Lehmann's and Ritz's bounds from two functions for a linear rotor in an axial field

(a) A linear rotor has H = L² + V with V = cos θ + (1/2) cos²θ, in units of its rotational constant. E₀ < E₁ < … are its levels among functions of θ alone. Enclose E₀ and E₁ with 2 × 2 matrices.
(b) As in (a), with V = cos θ + cos²θ.

Bounds, including those on roots, are rounded outwards (lower ones down, upper ones up). Percentage gaps come from the rounded numbers as printed.

(a) Here ∇²ψ = ψ″ + ψ′ cot θ, with weight sin θ. With c = cos θ ∈ [−1, 1], V = c²/2 + c.

Without V, level n is n(n + 1). Since
  V + 1/2 = c²/2 + c + 1/2 = (1/2)(c + 1)² ≥ 0
min–max gives E₂ ≥ 6 − 1/2 = 11/2.

Put K = H − 11/2, and take χ₁ = 1 and χ₂ = c. Then Kχ₁ = c²/2 + c − 11/2 and Kχ₂ = c³/2 + c² − 7c/2. Averaging over the normalized measure, ⟨cⁿ⁺²⟩/⟨cⁿ⟩ = (n + 1)/(n + 3) and odd moments vanish, so ⟨c²⟩ = 1/3, ⟨c⁴⟩ = 1/5 and ⟨c⁶⟩ = 1/7. Then
  A₁₁ = (χ₁, Kχ₁) = ⟨c²/2 + c − 11/2⟩ = 1/6 − 11/2 = −16/3
  A₁₂ = (χ₁, Kχ₂) = ⟨c³/2 + c² − 7c/2⟩ = 1/3
  A₂₂ = (χ₂, Kχ₂) = ⟨c⁴/2 + c³ − 7c²/2⟩ = 1/10 − 7/6 = −16/15
  B₁₁ = (Kχ₁, Kχ₁) = ⟨c⁴/4 + c³ − 9c²/2 − 11c + 121/4⟩ = 1/20 − 3/2 + 121/4 = 144/5
  B₁₂ = (Kχ₁, Kχ₂) = ⟨c⁵/4 + c⁴ − 7c³/2 − 9c² + 77c/4⟩ = 1/5 − 3 = −14/5
  B₂₂ = (Kχ₂, Kχ₂) = ⟨c⁶/4 + c⁵ − 5c⁴/2 − 7c³ + 49c²/4⟩ = 1/28 − 1/2 + 49/12 = 76/21
and the overlaps are S = [[1, 0], [0, 1/3]]. A is negative definite, with determinant 251/45.

Write E = 11/2 − s. Ritz's det(A + sS) = 0 is 15s² − 128s + 251 = 0, with roots of at least 5.47956 and 3.053772. Lehmann's det(B + sA) = 0 is 8785s² − 75844s + 151812 = 0, with roots of at most 5.479808 and 3.153546. The latter is Ritz's method for 1/K on the vectors Kχ, and gives lower bounds on E₀ and E₁, since K has no third negative level.

So 0.020192 ≤ E₀ ≤ 0.020440 and 2.346454 ≤ E₁ ≤ 2.446228, gaps of 0.011% and 4.2% of the numerical spacing. The uncertified numerical values are 0.0202961 and 2.3716962.

(b) With c = cos θ ∈ [−1, 1], V = c² + c.

Without V, level n is n(n + 1). Since
  V + 1/4 = c² + c + 1/4 = (c + 1/2)² ≥ 0
min–max gives E₂ ≥ 6 − 1/4 = 23/4.

Put K = H − 23/4, and take χ₁ = 1 and χ₂ = c. Then Kχ₁ = c² + c − 23/4 and Kχ₂ = c³ + c² − 15c/4. Averaging over the normalized measure, ⟨cⁿ⁺²⟩/⟨cⁿ⟩ = (n + 1)/(n + 3) and odd moments vanish, so ⟨c²⟩ = 1/3, ⟨c⁴⟩ = 1/5 and ⟨c⁶⟩ = 1/7. Then
  A₁₁ = (χ₁, Kχ₁) = ⟨c² + c − 23/4⟩ = 1/3 − 23/4 = −65/12
  A₁₂ = (χ₁, Kχ₂) = ⟨c³ + c² − 15c/4⟩ = 1/3
  A₂₂ = (χ₂, Kχ₂) = ⟨c⁴ + c³ − 15c²/4⟩ = 1/5 − 5/4 = −21/20
  B₁₁ = (Kχ₁, Kχ₁) = ⟨c⁴ + 2c³ − 21c²/2 − 23c/2 + 529/16⟩ = 1/5 − 7/2 + 529/16 = 2381/80
  B₁₂ = (Kχ₁, Kχ₂) = ⟨c⁵ + 2c⁴ − 17c³/2 − 19c²/2 + 345c/16⟩ = 2/5 − 19/6 = −83/30
  B₂₂ = (Kχ₂, Kχ₂) = ⟨c⁶ + 2c⁵ − 13c⁴/2 − 15c³/2 + 225c²/16⟩ = 1/7 − 13/10 + 75/16 = 1977/560
and the overlaps are S = [[1, 0], [0, 1/3]]. A is negative definite, with determinant 803/144.

Write E = 23/4 − s. Ritz's det(A + sS) = 0 is 240s² − 2056s + 4015 = 0, with roots of at least 5.5552 and 3.0114. Lehmann's det(B + sA) = 0 is 2248400s² − 19566872s + 39278861 = 0, with roots of at most 5.5613 and 3.1414.

So 0.1887 ≤ E₀ ≤ 0.1948 and 2.6086 ≤ E₁ ≤ 2.7386, gaps of 0.25% and 5.3% of the numerical spacing. The uncertified numerical values are 0.18968 and 2.65099.